A ferromagnet with one antiferromagnetic bond on a graph of six sites and nine bonds

For spins ½, Dᵢⱼ = 1/4 − Sᵢ·Sⱼ projects a pair on its singlet. Up to which K is the polarized state, of energy 0, a ground state?
  (a) H = D₁₂ + D₁₃ + D₂₄ + D₃₄ + D₃₅ + D₃₆ + D₄₅ + D₅₆ − K·D₂₅
  (b) H = 2D₁₂ + 3D₁₃ + D₂₄ + D₂₅ + 2D₃₄ + 2D₃₆ + 3D₄₅ + 2D₅₆ − K·D₃₅
  (c) H = 3D₁₂ + 3D₁₃ + D₂₄ + D₂₅ + D₃₄ + 3D₃₅ + D₄₅ + 3D₅₆ − K·D₃₆
  (d) H = 3D₁₂ + D₂₄ + 3D₂₅ + 3D₃₄ + 3D₃₅ + 3D₃₆ + D₄₅ + 3D₅₆ − K·D₁₃

Bounds are rounded outwards (lower ones down, upper ones up).

(a) By the octopus inequality of Caputo, Liggett and Richthammer, a star of positive couplings obeys Σᵢ JᵢDₖᵢ ≥ Σ JᵢJⱼDᵢⱼ/ΣJ, summed over the pairs of its ends, just as a star of conductances equals a mesh. Remove sites 1, 6, 3 and 4 in turn:
  D₁₂ + D₁₃ ≥ (1/2)D₂₃
  D₃₆ + D₅₆ ≥ (1/2)D₃₅, making (3/2)D₃₅
  (1/2)D₂₃ + D₃₄ + (3/2)D₃₅ ≥ (1/6)D₂₄ + (1/4)D₂₅ + (1/2)D₄₅, making (7/6)D₂₄ and (3/2)D₄₅
  (7/6)D₂₄ + (3/2)D₄₅ ≥ (21/32)D₂₅, making (29/32)D₂₅
So H ≥ (29/32 − K)D₂₅, whatever the number of flipped spins.

One flipped spin with amplitudes cᵢ has 2⟨ψ|Dᵢⱼ|ψ⟩ = (cᵢ − cⱼ)². Take the network's voltages, in reverse order: c₂ = 32, c₅ = 0,
  c₄ = (7c₂ + 9c₅)/16 = 14
  c₃ = (2c₄ + 3c₅ + c₂)/6 = 10
  c₆ = (c₃ + c₅)/2 = 5
  c₁ = (c₂ + c₃)/2 = 21
Then 2⟨ψ|H|ψ⟩ = 11² + 11² + 18² + 4² + 10² + 5² + 14² + 5² − 32²K = 928 − 1024K. The threshold is exactly K = 29/32 ≈ 0.9063.

Subtracting the mean of c leaves this unchanged, and makes the squared norm 1786 − 82²/6 = 1996/3. At K = 1, then, the ground-state energy is at least 29/32 − 1 = −3/32 ≥ −0.0938 and at most (928 − 1024)/(2·(1996/3)) = −36/499 ≤ −0.0721. Numerically (uncertified) it is −0.073.

(b) Remove sites 1, 6, 2 and 4 in turn:
  2D₁₂ + 3D₁₃ ≥ (6/5)D₂₃
  2D₃₆ + 2D₅₆ ≥ D₃₅
  (6/5)D₂₃ + D₂₄ + D₂₅ ≥ (3/8)D₃₄ + (3/8)D₃₅ + (5/16)D₄₅, making (19/8)D₃₄, (11/8)D₃₅ and (53/16)D₄₅
  (19/8)D₃₄ + (53/16)D₄₅ ≥ (1007/728)D₃₅, making (251/91)D₃₅
So H ≥ (251/91 − K)D₃₅.

The voltages are c₃ = 182, c₅ = 0,
  c₄ = (38c₃ + 53c₅)/91 = 76
  c₂ = (5c₄ + 5c₅ + 6c₃)/16 = 92
  c₆ = (c₃ + c₅)/2 = 91
  c₁ = (2c₂ + 3c₃)/5 = 146
Then 2⟨ψ|H|ψ⟩ = 2·54² + 3·36² + 16² + 92² + 2·106² + 2·91² + 3·76² + 2·91² − 182²K = 91364 − 33124K. The threshold is exactly K = 251/91 ≈ 2.7582.

The squared norm becomes 76961 − 587²/6 = 117197/6. At K = 3, then, the ground-state energy is at least 251/91 − 3 = −22/91 ≥ −0.2418 and at most (91364 − 99372)/(2·(117197/6)) ≤ −0.2049. Numerically it is −0.207.

(c) Remove sites 1, 2, 4 and 5 in turn:
  3D₁₂ + 3D₁₃ ≥ (3/2)D₂₃
  (3/2)D₂₃ + D₂₄ + D₂₅ ≥ (3/7)D₃₄ + (3/7)D₃₅ + (2/7)D₄₅, making (10/7)D₃₄, (24/7)D₃₅ and (9/7)D₄₅
  (10/7)D₃₄ + (9/7)D₄₅ ≥ (90/133)D₃₅, making (78/19)D₃₅
  (78/19)D₃₅ + 3D₅₆ ≥ (26/15)D₃₆
So H ≥ (26/15 − K)D₃₆.

The voltages are c₃ = 45, c₆ = 0,
  c₅ = (26c₃ + 19c₆)/45 = 26
  c₄ = (10c₃ + 9c₅)/19 = 36
  c₂ = (2c₄ + 2c₅ + 3c₃)/7 = 37
  c₁ = (c₂ + c₃)/2 = 41
Then 2⟨ψ|H|ψ⟩ = 3·4² + 3·4² + 1² + 11² + 9² + 3·19² + 10² + 3·26² − 45²K = 3510 − 2025K. The threshold is exactly K = 26/15 ≈ 1.7333.

The squared norm becomes 7047 − 185²/6 = 8057/6. At K = 2, then, the ground-state energy is at least 26/15 − 2 = −4/15 ≥ −0.2667 and at most (3510 − 4050)/(2·(8057/6)) = −1620/8057 ≤ −0.2010. Numerically it is −0.206.

(d) Remove sites 6, 2, 4 and 5 in turn:
  3D₃₆ + 3D₅₆ ≥ (3/2)D₃₅, making (9/2)D₃₅
  3D₁₂ + D₂₄ + 3D₂₅ ≥ (3/7)D₁₄ + (9/7)D₁₅ + (3/7)D₄₅, making (10/7)D₄₅
  (3/7)D₁₄ + 3D₃₄ + (10/7)D₄₅ ≥ (9/34)D₁₃ + (15/119)D₁₅ + (15/17)D₃₅, making (24/17)D₁₅ and (183/34)D₃₅
  (24/17)D₁₅ + (183/34)D₃₅ ≥ (1464/1309)D₁₃, making (213/154)D₁₃
So H ≥ (213/154 − K)D₁₃.

The voltages are c₁ = 154, c₃ = 0,
  c₅ = (61c₃ + 16c₁)/77 = 32
  c₄ = (21c₃ + 10c₅ + 3c₁)/34 = 23
  c₂ = (3c₁ + c₄ + 3c₅)/7 = 83
  c₆ = (c₃ + c₅)/2 = 16
Then 2⟨ψ|H|ψ⟩ = 3·71² + 60² + 3·51² + 3·23² + 3·32² + 3·16² + 9² + 3·16² − 154²K = 32802 − 23716K. The threshold is exactly K = 213/154 ≈ 1.3831.

The squared norm becomes 32414 − 308²/6 = 49810/3. At K = 2, then, the ground-state energy is at least 213/154 − 2 = −95/154 ≥ −0.6169 and at most (32802 − 47432)/(2·(49810/3)) = −4389/9962 ≤ −0.4405. Numerically it is −0.454.